Replacing the long-range repulsion in a 12-dot piece of the triangular lattice by a short-range lower bound

The dots, with one orbital each, lie on a triangular grid:

 1   2   3       4   5
   6       7   8   9
    10  11  12

The 17 nearest-neighbour bonds are 1–2–3, 4–5, 7–8–9, 10–11–12, 1–6, 2–6, 3–7, 4–8, 4–9, 5–9, 6–10, 7–11, 7–12 and 8–12. The Hamiltonian is H = −t Σ hᵢⱼ + U Σ nᵢ↑nᵢ↓ + Σ Vᵢⱼnᵢnⱼ, where hᵢⱼ = Σσ (c†ᵢσ cⱼσ + h.c.) hops along a bond. Here t = 1 and U = 8, so energies are in units of t. The last sum has each pair of dots once. At r spacings apart, Vᵢⱼ is 1.6/r rounded to 0.01.

E₀ is the lowest energy of this finite extended Hubbard model with three electrons. How much of the repulsion can a short-range model keep, while staying below it as an operator?

Bounds are rounded outwards (lower ones down, upper ones up), and the uniform repulsion W is rounded down. Errors come from the printed numbers.

Up to one-body terms the repulsion is ½Σᵢⱼ Vᵢⱼnᵢnⱼ, with Vᵢᵢ = U. Some of its rows are:
dot 1: 8.00, 1.60, 0.80, 0.40, 0.32, 1.60, 0.60, 0.44, 0.35, 0.80, 0.60, 0.46
dot 2: 1.60, 8.00, 1.60, 0.53, 0.40, 1.60, 0.92, 0.60, 0.44, 0.92, 0.80, 0.60
dot 3: 0.80, 1.60, 8.00, 0.80, 0.53, 0.92, 1.60, 0.92, 0.60, 0.80, 0.92, 0.80
dot 4: 0.40, 0.53, 0.80, 8.00, 1.60, 0.44, 0.92, 1.60, 1.60, 0.46, 0.60, 0.80
dot 5: 0.32, 0.40, 0.53, 1.60, 8.00, 0.35, 0.60, 0.92, 1.60, 0.37, 0.46, 0.60
dot 6: 1.60, 1.60, 0.92, 0.44, 0.35, 8.00, 0.80, 0.53, 0.40, 1.60, 0.92, 0.60

Put xᵢ = nᵢ − ρᵢ, with ρ = (0.29, 0.29, 0.08, 0.3, 0.24, 0.32, 0.29, 0.29, 0.31, 0.1, 0.22, 0.27) rounded from the density of H's numerical ground state, so that Σxᵢ = 0; all eigenvalues below are on such neutral vectors. If V − W is positive semidefinite on them, dropping ½x·(V − W)x can only lower the energy. This is Onsager's argument, and it leaves the repulsion W and a one-body potential. The simpler model's ground state, tried in the full H, also gives an upper bound. A uniform on-site W can be as large as V's least eigenvalue, 5.743, whose charge pattern is (0.0002, 0.22, −0.28, 0.20, −0.16, −0.22, 0.45, −0.48, 0.19, 0.28, −0.41, 0.21). With W = 5.74, the dropped term's mean in H's numerical ground state is spread over V's eigenvectors as follows.

eigenvalue v | ⟨x²⟩ along it | ½(v − 5.74)⟨x²⟩
5.743 | 0.2424 | 0.0004
5.947 | 0.2513 | 0.026
6.024 | 0.2047 | 0.029
6.250 | 0.2801 | 0.071
6.254 | 0.2747 | 0.071
6.409 | 0.2887 | 0.097
6.722 | 0.2290 | 0.112
7.172 | 0.1796 | 0.129
7.894 | 0.1419 | 0.153
8.979 | 0.0897 | 0.145
10.734 | 0.0379 | 0.095

A small semidefinite program then chooses, for each of three ranges, a W that is positive semidefinite on neutral vectors and makes that mean nearly least, and V − W ⪰ 0 is checked exactly after rounding. The longest-ranged W is not shown. The table has each entry where some W isn't 0.

dot or pair | V | W on-site | W up to one bond
1 | 8.00 | 6.45 | 7.18
2 | 8.00 | 6.03 | 6.99
3 | 8.00 | 5.15 | 6.74
4 | 8.00 | 6.25 | 7.24
5 | 8.00 | 5.94 | 7.42
6 | 8.00 | 5.98 | 6.84
7 | 8.00 | 5.98 | 6.51
8 | 8.00 | 5.16 | 6.46
9 | 8.00 | 6.31 | 6.95
10 | 8.00 | 5.57 | 6.80
11 | 8.00 | 5.60 | 6.88
12 | 8.00 | 6.32 | 6.85
1–2 | 1.60 | 0 | 0.79
1–6 | 1.60 | 0 | 0.71
2–3 | 1.60 | 0 | 0.67
2–6 | 1.60 | 0 | 0.61
3–7 | 1.60 | 0 | 0.44
4–5 | 1.60 | 0 | 1.03
4–8 | 1.60 | 0 | 0.55
4–9 | 1.60 | 0 | 0.81
5–9 | 1.60 | 0 | 0.88
6–10 | 1.60 | 0 | 0.61
7–8 | 1.60 | 0 | 0.42
7–11 | 1.60 | 0 | 0.52
7–12 | 1.60 | 0 | 0.49
8–9 | 1.60 | 0 | 0.39
8–12 | 1.60 | 0 | 0.42
10–11 | 1.60 | 0 | 0.68
11–12 | 1.60 | 0 | 0.70

Each interacting model's energy is certified by Cholesky factorization in every spin sector, in about 0.04 s. The best determinant found gives −5.593, which is 0.197 above the last row's upper bound. Errors are measured from that bound, as shares of this correlation energy.

W | largest eigenvalue of V − W | dropped term's mean in H's state | Σ⟨nᵢ↑nᵢ↓⟩ in the simpler model | E₀ ≥ | E₀ ≤ | lower bound's error
none (Hartree) | 10.73 | 7.299 | 0.17 | −13.796 | −4.456 | 4064%
uniform on-site | 4.99 | 0.928 | 0.03 | −6.789 | −5.696 | 507%
on-site | 4.76 | 0.686 | 0.03 | −6.583 | −5.654 | 403%
up to one bond | 2.15 | 0.203 | 0.02 | −5.999 | −5.784 | 106%
up to two bonds | 1.09 | 0.090 | 0.02 | −5.882 | −5.788 | 47%
all of V | 0.00 | 0.000 | 0.02 | −5.791 | −5.790 | –

Cutting V off in the fluctuations x, while keeping the one-body potential, isn't safe. Taking U alone or U and the bonds' Vᵢⱼ as W leaves least eigenvalues of −2.26 and −2.50 in V − W, and gives energies of about −4.241 and −5.628, both above E₀.